Three charged spinless bosons on a sphere around a monopole

Three charged spinless bosons move on a continuous sphere of radius R = 3 bohr, pierced evenly by four flux quanta (all Landau levels, no Zeeman term). In units of R and ħ²/mR², and with kinetic momenta π, H = Σ½πᵢ² + ΣV over three pairs, with V = 3/r along the chord r. E is the lowest level with L = 4.

Bounds are rounded outwards (lower ones down, upper ones up). Gaps come from the printed numbers.

Shells l = 2, 3, 4, 5, … have energies 1, 4, 8, 13, … This symmetry first occurs in the configuration (2)³, and has 1, 2, 3, 3, 1, 5, 2, … multiplets at kinetic energies 3, 6, 9, 10, 12, 13, 15, … So r ≤ 2 gives E ≥ 3 + 3 × 1.5 = 7.5.

In Legendre polynomials 1/r = ΣPₖ and r = 4/3 − (4/5)P₁ − (4/21)P₂ − (4/45)P₃ − (4/77)P₄ − … By exchange symmetry and angular momentum J, that state and the first of some other symmetries have these numbers of pairs.
pair | J | ⟨1/r⟩ = ⟨P₀⟩ + ⟨P₁⟩ + … | ⟨r⟩ | L = 4 | L = 3 | L = 2 | L = 6
(2)², symmetric | 0 | 1 − 2/3 + 2/7 − 1/14 + 1/126 = 5/9 | 20/11 | 0 | 0 | 7/5 | 0
(2)², symmetric | 2 | 1 − 1/3 − 3/49 + 2/49 + 1/441 = 286/441 | 2600/1617 | 11/7 | 15/7 | 4/7 | 0
(2)², symmetric | 4 | 1 + 4/9 + 4/49 + 1/196 + 1/15876 ≈ 1.5312 | 0.96177 | 10/7 | 6/7 | 36/35 | 3
For L = 4, first order is 3 + 3 × (1.0191 + 2.1874), so E ≤ 12.620. Bazley's V ≥ Π(ΠV⁻¹Π)⁻¹Π, with Π projecting on this configuration, puts 1/⟨r⟩ for ⟨1/r⟩, giving 3 + 3 × (0.9773 + 1.4854) ≈ 10.388, but the untouched levels start at 6, so only that much is proved.

Projecting V + c on all products under a kinetic cut leaves the others above cut − 3c. For example 1/(V + 13.3) ≈ 0.0626 − 0.00860P₁ − 0.00646P₂ − 0.00509P₃ − … Against Rayleigh–Ritz there, relative to the Coulomb shift 7.85:
cut | multiplets | c | lower | upper | gap | time
10 | 6 | 0 | 10.000 | 11.035 | 13% | 10 ms
16 | 17 | 1.7 | 10.767 | 10.895 | 1.6% | 20 ms
24 | 42 | 4.3 | 10.796 | 10.867 | 0.90% | 50 ms
35 | 95 | 8 | 10.810 | 10.856 | 0.59% | 0.22 s
51 | 193 | 13.3 | 10.818 | 10.851 | 0.42% | 1.8 s
At the last cut c = 0 would give 10.802. Altogether 10.818 ≤ E ≤ 10.851. In the trial state's main configurations, the projected (and trial) state has weight 0.777 (0.764) in (2)³, 0.163 (0.169) in (2)²(3), 0.046 (0.051) in (2)(3)², 0.009 (0.010) in (2)²(4) and 0.003 (0.004) in (2)(3)(4), and its pairs average P₁ ≈ −0.168 (−0.172), P₂ ≈ −0.024 (−0.026) and P₃ ≈ −0.035 (−0.037).

The same method encloses those other symmetries' lowest levels.
symmetry | first in | first order | lowest level | against E
L = 3 | (2)³ | 3 + 3 × (1.3897 + 1.3125) ≈ 11.107 | [9.864, 9.881] | 0.937 to 0.987 below
L = 2 | (2)³ | 3 + 3 × (0.7778 + 0.3706 + 1.5749) ≈ 11.170 | [9.850, 9.874] | 0.944 to 1.001 below
L = 6 | (2)³ | 3 + 3 × (4.5936) ≈ 16.781 | [12.324, 12.372] | 1.473 to 1.554 above